Critical couplings of the finite-range well √r (1 − r²), from Birman–Schwinger traces

In the continuum in three dimensions, H = −∇² − g v(r) (ħ = 1, mass ½), with v(r) = √r (1 − r²) for r < 1 and v = 0 beyond. Bound states with ℓ = 3 appear at couplings g₁ < g₂ < …. Bound the first two from the sums Tₙ = Σⱼ gⱼ⁻ⁿ, then repeat for ℓ = 4 and for ℓ = 5.

Bounds are rounded outwards (lower ones down, upper ones up). Percentages come from the printed numbers.

At zero energy the radial function is r³f, with f″ + 8f′/r = −g v f and f(0) = 1. It joins 1/r⁴ at r = 1 when the Jost function D(g) = f(1) + f′(1)/7 vanishes. In f = Σ(−g)ⁿfₙ, with f₀ = 1, the step from v fₙ to fₙ₊₁ turns r^p into r^(p+2)/((p + 2)(p + 9)). With D = Σ(−g)ⁿdₙ, so that dₙ₊₁ = ∫₀¹ r v fₙ dr/7:

v f₀ = √r − r^(5/2)
f₁ = 4r^(5/2)/95 − 4r^(9/2)/207
d₁ = 2/35 − 2/63 = 8/315 ≈ 0.02539683
v f₁ = 4r³/95 − 1208r⁵/19665 + 4r⁷/207
f₂ = r⁵/1425 − 604r⁷/963585 + r⁹/7452
d₂ = 4/3325 − 1208/963585 + 4/13041 = 11104/43361325 ≈ 0.0002560807
d₃ ≈ 1.421717×10⁻⁶, d₄ ≈ 5.031000×10⁻⁹, d₅ ≈ 1.236712×10⁻¹¹, d₆ ≈ 2.236798×10⁻¹⁴

Decimals are shown rounded, and later steps use unrounded values. D is the determinant Π(1 − g/gⱼ) of a positive kernel, so T₁ = d₁, T₂ = d₁T₁ − 2d₂, and so on by Newton's identities:

T₂ = 64/99225 − 22208/43361325 = 128/963585 ≈ 0.0001328373
T₃ = 1024/303529275 − 88832/13658817375 + 25458274/5968903192875 = 478/421086645 ≈ 1.135158×10⁻⁶
T₄ ≈ 2.882942×10⁻⁸ − 3.401707×10⁻⁸ + 3.610710×10⁻⁸ − 2.012400×10⁻⁸ ≈ 1.079545×10⁻⁸
T₅ ≈ 1.063992×10⁻¹⁰, T₆ ≈ 1.063142×10⁻¹²

Positivity means Tₙ^(−1/n) < g₁ < Tₙ₋₁/Tₙ. By Bonferroni's inequalities, the first zero of D cut off at order n is a lower bound for odd n and an upper one for even n. A validated node count gives 99.106 < g₁ < 99.107, and brackets give each printed bound's relative error, from the middle of that interval.

n | Tₙ^(−1/n) | Tₙ₋₁/Tₙ | zero at order n
1 | 39.3 (60%) | none | 39.3 (60%)
2 | 86.7 (13%) | 191.2 (93%) | none
3 | 95.8 (3.3%) | 117.1 (18%) | 68.9 (30%)
4 | 98.1 (1.0%) | 105.2 (6.1%) | none
5 | 98.76 (0.35%) | 101.5 (2.4%) | 92.8 (6.4%)
6 | 98.98 (0.13%) | 100.08 (0.98%) | 100.8 (1.7%)

Four traces also define a 2×2 Ritz problem, (T₁ − gT₂)(T₃ − gT₄) = (T₂ − gT₃)², or g² − 848.2339g + 76888.18 = 0. Its roots G₁ ≈ 103.201 and G₂ ≈ 745.03 give g₁ ≤ 103.3, 1.5 times closer than T₃/T₄, and g₂ ≤ 746. Taking G₂⁻⁴ ≈ 3.25×10⁻¹² out of T₄ raises that trace's bound from 98.1046 to g₁ ≥ 98.1120, which removes 0.74% of its error. Taking G₁⁻³ ≈ 9.0980×10⁻⁷ out of T₃ gives g₂ ≥ 164, which is 27% below the node count's g₂ ≈ 225.72.

For ℓ = 4, the divisor is (p + 2)(p + 11) and D = f(1) + f′(1)/9:
v f₀ = √r − r^(5/2)
f₁ = 4r^(5/2)/115 − 4r^(9/2)/243
d₁ = 2/45 − 2/81 = 8/405 ≈ 0.01975309
v f₁ = 4r³/115 − 1432r⁵/27945 + 4r⁷/243
f₂ = 2r⁵/4025 − 179r⁷/391230 + 2r⁹/19683
d₂ = 4/5175 − 1432/1760535 + 4/19683 = 12896/79224075 ≈ 0.0001627788
d₃ ≈ 7.645606×10⁻⁷, d₄ ≈ 2.347256×10⁻⁹
T₂ = 64/164025 − 25792/79224075 = 1024/15844815 ≈ 0.00006462682
T₃ = 8192/6417150075 − 103168/32085750375 + 32160796/14021472913875 ≈ 3.548771×10⁻⁷
T₄ ≈ 7.0099185×10⁻⁹ − 1.05198763×10⁻⁸ + 1.51024310×10⁻⁸ − 9.3890241×10⁻⁹ ≈ 2.203449×10⁻⁹
Then g² − 1250.618g + 172088.7 = 0, so 145.9 ≤ g₁ ≤ 157.5 and, from T₃, 216 ≤ g₂ ≤ 1094.

For ℓ = 5, the divisor is (p + 2)(p + 13) and D = f(1) + f′(1)/11:
v f₀ = √r − r^(5/2)
f₁ = 4r^(5/2)/135 − 4r^(9/2)/279
d₁ = 2/55 − 2/99 = 8/495 ≈ 0.01616162
v f₁ = 4r³/135 − 184r⁵/4185 + 4r⁷/279
f₂ = r⁵/2700 − 92r⁷/263655 + r⁹/12555
d₂ = 4/7425 − 184/322245 + 4/27621 = 544/4833675 ≈ 0.0001125438
d₃ ≈ 4.576826×10⁻⁷, d₄ ≈ 1.239584×10⁻⁹
T₂ = 64/245025 − 1088/4833675 = 128/3544695 ≈ 0.00003611030
T₃ = 1024/1754624025 − 4352/2392669125 + 130514/95054218875 = 1006/7302578085 ≈ 1.377596×10⁻⁷
T₄ ≈ 2.22641726×10⁻⁹ − 4.06398925×10⁻⁹ + 7.39689129×10⁻⁹ − 4.95833442×10⁻⁹ ≈ 6.009849×10⁻¹⁰
Then g² − 1739.452g + 338637.3 = 0, so 201.9 ≤ g₁ ≤ 224 and, from T₃, 275 ≤ g₂ ≤ 1517.

In these two cases node counts give g₁ ≈ 148.49 and 207.14, and g₂ ≈ 298.14 and 379.73, so g₂/g₁ goes from 2.28 to 2.01 and 1.83. Bargmann's 1/T₁ now falls short of g₁ by 66% and 70%, and T₂^(−1/2) by 16% and 20%. These intervals don't order the second ℓ = 3 level and the first ℓ = 5 level, which the node count puts at g ≈ 225.72 and 207.14.